A donor and its image at an impenetrable interface

Let r₁ and r₂ be the distances from z = −0.25 and z = 0.25 on the axis. An electron is kept to z > 0, with ψ = 0 on the boundary and H = −½∇² + 0.25/r₁ − 1/r₂ (its own image is neglected), in effective atomic units. Enclose E, the lowest level with L_z = 0, in the 3D continuum.

Bounds are rounded outwards (lower ones down, upper ones up), as are the least and greatest ratios before they are added. Gaps come from the printed numbers.

Removing the wall and the repulsion gives E ≥ −1/2.

With ξ, η = (r₁ ± r₂)/0.5 and ψ = f(ξ)g(η), 2r₁r₂(H − ε)ψ/ψ = α(ξ) + β(η), where
  αf = (1 − ξ²)f″ − 2ξf′ − (0.125εξ² + 0.375ξ)f,
  βg = (η² − 1)g″ + 2ηg′ + (0.125εη² − 0.625η)g.
For positive f and g that vanish at the wall, min α + min β ≥ 0 proves E ≥ ε, and max α + max β ≤ 0 proves E ≤ ε, since (H − ε)ψ/ψ then has one sign (Barta). Write ε = −p²/0.125. Put t = (ξ − 1)/(ξ + 1) in f and η = 1 − t in g, with derivatives in t from now on. The form f = e^(−pξ)(ξ + 1)^σ u(t), with σ = 0.1875/p − 1, keeps α bounded. When a quotient's numerator and denominator are expanded in t^j(1 − t)^(n − j), it is a weighted mean of the ratios of their coefficients.

At p = 0.104:
  676αu = −(676t − 1352t² + 676t³)u″ − (676 − 547.716t − 409.5t²)u′ − (648.330384 + 435.765625t)u,
  u = 2 + t,
  α = (−1972.660768 − 972.145634t − 26.265625t²)/[676(2 + t)],
  with ratios −1972.660768/1352 ≈ −1.4591, −4917.46717/3380 ≈ −1.4549, −2971.072027/2028 ≈ −1.4650.
  βg = −(2t − t²)g″ − (2 − 2t)g′ − (0.635816 − 0.646632t + 0.010816t²)g, and a finite β needs g″(1) = 0,
  g = (1 − t)(41 − 3t + t³) = 41 − 44t + 3t² + t³ − t⁴,
  β = (61.931544 + 4.41936t − 26.383352t² + 19.396632t³ + 0.646632t⁴ − 0.010816t⁵)/(41 − 3t + t³),
  with ratios 61.931544/41 ≈ 1.5105, 314.07708/202 ≈ 1.5548, 610.609528/398 ≈ 1.5342, 586.078176/393 ≈ 1.4913, 287.625/195 ≈ 1.4750, 60/39 ≈ 1.5385.
Since −1.466 + 1.475 > 0, E ≥ −0.08653.

At p = 0.102:
  578αu = −(578t − 1156t² + 578t³)u″ − (578 − 422.824t − 391t²)u′ − (577.324488 + 406.125t)u,
  u = 5 + 3t,
  α = (−4620.62244 − 2494.126464t − 45.375t²)/[578(5 + 3t)],
  with ratios −4620.62244/2890 ≈ −1.5988, −11735.371344/7514 ≈ −1.5618, −7160.123904/4624 ≈ −1.5485.
  βg = −(2t − t²)g″ − (2 − 2t)g′ − (0.635404 − 0.645808t + 0.010404t²)g,
  g = (1 − t)(81 − 7t + 3t² − t³ + t⁴) = 81 − 88t + 10t² − 4t³ + 2t⁴ − t⁵,
  β = (124.532276 − 23.241724t + 44.730408t² − 57.354344t³ + 28.687576t⁴ + 0.656212t⁵ − 0.010404t⁶)/(81 − 7t + 3t² − t³ + t⁴),
  with ratios 124.532276/81 ≈ 1.5374, 723.951932/479 ≈ 1.5114, 1796.505928/1183 ≈ 1.5186, 2379.795568/1561 ≈ 1.5245, 1760.573892/1161 ≈ 1.5164, 695.875/462 ≈ 1.5062, 118/77 ≈ 1.5325.
Since −1.548 + 1.538 < 0, E ≤ −0.08323.

Polynomials fitted to flatten α and β do better, and are checked exactly. Numerical solutions guide the fits and each ε. The ranges are taken at ε ≈ E, and gaps are relative to the free level's binding 1/2 for charge 1.
degree | range of α | range of β | lower | upper | relative gap | seconds
2 | 3.7e-4 | 0.64 | −0.092 | −0.067 | 0.050 | 0.1
3 | 5.9e-5 | 0.15 | −0.0869 | −0.0809 | 0.012 | 0.2
4 | 1.2e-5 | 0.038 | −0.0850 | −0.0835 | 0.0030 | 0.1
6 | 1.2e-6 | 0.0015 | −0.084324 | −0.084270 | 1.1e-4 | 0.1
8 | 1.7e-7 | 5.4e-5 | −0.0842991 | −0.0842970 | 4.2e-6 | 0.1
11 | 1.2e-8 | 3.6e-7 | −0.084298088 | −0.084298073 | 3.0e-8 | 0.2
α and β approach the separation constants −1.523 and 1.523 (uncertified).

Varying the nucleus's z:
nucleus's z | lower | upper
0.175 | −0.07934 | −0.07933
0.225 | −0.08255 | −0.08254
0.25 | −0.08430 | −0.08429
0.35 | −0.09250 | −0.09249